Contact forces on a line: energy bounds for AAB, AAAB, AAAAB and AAAAAB with masses 2 : 1

Particles on a continuous line, at zero total momentum, have H = Σpᵢ²/2mᵢ − Σgᵢⱼ δ(xᵢ − xⱼ), with ħ = 1, masses m_A = 2 and m_B = 1, and couplings g_AA = 1 and g_AB = 4. Like particles are bosons. Bound the bottom E of the spectrum of AAB, AAAB, AAAAB and AAAAAB, and test its stability.

Bounds given as decimals are rounded outwards (lower ones down, upper ones up), and decimal values of ε down. Percentages come from the printed numbers.

Pairs. If the kinetic energy is shared out as Σaᵢⱼpᵢⱼ², with pᵢⱼ conjugate to xᵢ − xⱼ, each attractive pair contributes at least −g²/4a. With μ the reduced mass, the naive a = 1/[2μ(N − 1)], for N particles, drops the pairs' overall motion, and Hall and Post's a = (mᵢ + mⱼ)/(2μΣm) does not. Their optimized version also mixes spectators' momenta into each pᵢⱼ (particles are numbered alphabetically). Percentages are gaps to the best upper bound, relative to its size.
For AAB, the attractive pairs AA and AB get a = (1/4, 3/8) and E ≥ −1 + 2 × (−32/3) = −67/3 (62%), or a = (2/5, 9/20) and E ≥ −5/8 + 2 × (−80/9) = −1325/72 (33%). With p₁₂ = (p₁ − p₂)/2 and p₁₃ = (p₁ − p₃)/2 − (1/24)p₂, the shares can be a = (0.1551, 0.5877), rounded down, and E ≥ −15.23 (10%).
For AAAB, the attractive pairs AA and AB get a = (1/6, 1/4) and E ≥ 3 × (−3/2) + 3 × (−16) = −105/2 (104%), or a = (2/7, 9/28) and E ≥ 3 × (−7/8) + 3 × (−112/9) = −959/24 (55%). With p₁₂ = (p₁ − p₂)/2 and p₁₄ = (p₁ − p₄)/2 − (1/18)(p₂ + p₃), the shares can be a = (0.1314, 0.4904), rounded down, and E ≥ −30.18 (17%).
For AAAAB, the attractive pairs AA and AB get a = (1/8, 3/16) and E ≥ 6 × (−2) + 4 × (−64/3) = −292/3 (134%), or a = (2/9, 1/4) and E ≥ 6 × (−9/8) + 4 × (−16) = −283/4 (70%). With p₁₂ = (p₁ − p₂)/2 and p₁₅ = (p₁ − p₅)/2 − (1/15)(p₂ + p₃ + p₄), the shares can be a = (0.1134, 0.4253), rounded down, and E ≥ −50.85 (22%).
For AAAAAB, the attractive pairs AA and AB get a = (1/10, 3/20) and E ≥ 10 × (−5/2) + 5 × (−80/3) = −475/3 (155%), or a = (2/11, 9/44) and E ≥ 10 × (−11/8) + 5 × (−176/9) = −4015/36 (80%). With p₁₂ = (p₁ − p₂)/2 and p₁₆ = (p₁ − p₆)/2 − (1/14)(p₂ + p₃ + p₄ + p₅), the shares can be a = (0.10249, 0.37326), rounded down, and E ≥ −77.98 (26%).

Orderings. Cut space into the orderings of the particles, and split each contact's g into shares y and y′ for the two orderings that meet there. In one ordering, give the particles numbers u that step up by y from left to right. Completing the squares |∂ᵢΨ + 2mᵢuᵢΨ|², with Σmu shifted to 0, absorbs those shares and leaves the energy ε = −2[Σmu² − (Σmu)²/Σm], so E ≥ min ε. One choice is y = g/2. Another is Barta's, 2mᵢuᵢ = −∂ᵢ ln ψ for ψ = exp(−Σκᵢⱼ|xᵢ − xⱼ|) with κ = μg, and then ε is ψ's local energy. Mirror images are counted together.
For AAB, κ = 1 (AA) and 8/3 (AB).
ordering | ε for y = g/2 | 2mu from ψ | its ε
AAB | −43/5 | −11/3, −5/3, 16/3 | −329/18
ABA | −32 | −11/3, 0, 11/3 | −121/18
Halving is limited by ABA, where u = (0, 2, 4) and E ≥ −2[36 − 10²/5] = −32 (132%). Barta's choice is limited by AAB, and gives E ≥ −329/18 (32%).
For AAAB, κ = 1 (AA) and 8/3 (AB).
ordering | ε for y = g/2 | 2mu from ψ | its ε
AAAB | −89/7 | −14/3, −8/3, −2/3, 8 | −118/3
AABA | −349/7 | −14/3, −8/3, 8/3, 14/3 | −146/9
Halving is limited by AABA, where u = (0, 1/2, 5/2, 9/2) and E ≥ −2[189/4 − (25/2)²/7] = −349/7 (94%). Barta's choice is limited by AAAB, and gives E ≥ −118/3 (53%).
For AAAAB, κ = 1 (AA) and 8/3 (AB).
ordering | ε for y = g/2 | 2mu from ψ | its ε
AAAAB | −166/9 | −17/3, −11/3, −5/3, 1/3, 32/3 | −69
AAABA | −595/9 | −17/3, −11/3, −5/3, 16/3, 17/3 | −103/3
AABAA | −82 | −17/3, −11/3, 0, 11/3, 17/3 | −205/9
Halving is limited by AABAA, where u = (0, 1/2, 5/2, 9/2, 5) and E ≥ −2[389/4 − (45/2)²/9] = −82 (97%). Barta's choice is limited by AAAAB, and gives E ≥ −69 (66%).
For AAAAAB, κ = 1 (AA) and 8/3 (AB).
ordering | ε for y = g/2 | 2mu from ψ | its ε
AAAAAB | −290/11 | −20/3, −14/3, −8/3, −2/3, 4/3, 40/3 | −970/9
AAAABA | −914/11 | −20/3, −14/3, −8/3, −2/3, 8, 20/3 | −554/9
AAABAA | −1226/11 | −20/3, −14/3, −8/3, 8/3, 14/3, 20/3 | −346/9
Halving is limited by AAABAA, where u = (0, 1/2, 1, 3, 5, 11/2) and E ≥ −2[122 − 27²/11] = −1226/11 (80%). Barta's choice is limited by AAAAAB, and gives E ≥ −970/9 (74%).

Best shares. Maximizing min ε, with y + y′ ≥ g at each contact, is a convex problem, whose solution is rounded here. The last column compares its multipliers with the orderings' probabilities in the best one-term trial state, each rounded so that they add up to 1. For AAB:
ordering | y | ε | probability
AAB | 0.5, 2.67 | −14.15 | 0.695 / 0.632
ABA | 1.33, 1.33 | −14.16 | 0.305 / 0.368
So E ≥ −14.16, and with six decimals in y, E ≥ −14.15 (2.5%, 0.05 s).
For AAAB:
ordering | y | ε | probability
AAAB | 0.5, 0.5, 3.29 | −26.63 | 0.525 / 0.440
AABA | 0.5, 2, 0.71 | −26.61 | 0.475 / 0.560
So E ≥ −26.63, and with six decimals in y, E ≥ −26.62 (3.5%, 0.01 s).
For AAAAB:
ordering | y | ε | probability
AAAAB | 0.5, 0.5, 0.5, 3.88 | −43.12 | 0.414 / 0.334
AAABA | 0.5, 0.5, 2.63, 0.12 | −43.24 | 0.392 / 0.444
AABAA | 0.5, 1.37, 1.37, 0.5 | −43.00 | 0.194 / 0.222
So E ≥ −43.24, and with six decimals in y, E ≥ −43.14 (3.6%, 0.01 s).
For AAAAAB:
ordering | y | ε | probability
AAAAAB | 0.5, 0.5, 0.5, 0.5, 4.46 | −64.21 | 0.337 / 0.257
AAAABA | 0.5, 0.5, 0.5, 3.23, −0.46 | −64.17 | 0.332 / 0.358
AAABAA | 0.5, 0.5, 2, 0.77, 0.5 | −64.15 | 0.331 / 0.385
So E ≥ −64.21, and with six decimals in y, E ≥ −64.17 (3.6%, 0.02 s).

Upper bounds. The state exp(−Σ c × gap between neighbours) is continuous if each rate c depends only on the two groups that the gap separates, and an ordering then has weight Π1/c, as does its mirror image.
For AAB, ψ has c = 11/3 (A|AB) and 16/3 (B|AA), and the weighted mean of its ε gives E ≤ −13.41. Rates (4.2, 4.9) give −13.71, and a sum of six such terms gives −13.80 (0.2 s).
For AAAB, ψ has c = 14/3 (A|AAB), 8 (B|AAA) and 22/3 (AA|AB), and the weighted mean of its ε gives E ≤ −470/19. Rates (5.5, 7, 7.9) give −25.59, and a sum of six such terms gives −25.71 (1.1 s).
For AAAAB, ψ has c = 17/3 (A|AAAB), 32/3 (B|AAAA), 28/3 (AA|AAB) and 11 (AB|AAA), and the weighted mean of its ε gives E ≤ −2269/57. Rates (6.7, 8.9, 11, 11) give −41.22, and a sum of six such terms gives −41.64 (1.9 s).
For AAAAAB, ψ has c = 20/3 (A|AAAAB), 40/3 (B|AAAAA), 34/3 (AA|AAAB), 44/3 (AB|AAAA) and 14 (AAA|AAB), and the weighted mean of its ε gives E ≤ −3370/57. Rates (7.9, 11, 13, 14, 15) give −61.65, and a sum of six such terms gives −61.97 (2.0 s).

Result. The same method bounds the fragments, whose energies are the break-up thresholds. For AAB, −14.15 ≤ E ≤ −13.80. The thresholds obey E(AB) ≥ −16/3 and E(AA) ≥ −1/2, so AAB is stable by at least 8.4. For AAAB, −26.62 ≤ E ≤ −25.71. The thresholds obey E(AAB) ≥ −14.15, E(AB) + E(AA) ≥ −5.84 and E(AAA) ≥ −2.00, so AAAB is stable by at least 11. For AAAAB, −43.14 ≤ E ≤ −41.64. The thresholds obey E(AAAB) ≥ −26.62, E(AAB) + E(AA) ≥ −14.65, E(AAA) + E(AB) ≥ −7.34 and E(AAAA) ≥ −5.00, so AAAAB is stable by at least 15. For AAAAAB, −64.17 ≤ E ≤ −61.97. The thresholds obey E(AAAAB) ≥ −43.14, E(AAAB) + E(AA) ≥ −27.12, E(AAB) + E(AAA) ≥ −16.15 and E(AAAA) + E(AB) ≥ −10.34, and the rest are no lower than the last, so AAAAAB is stable by at least 18.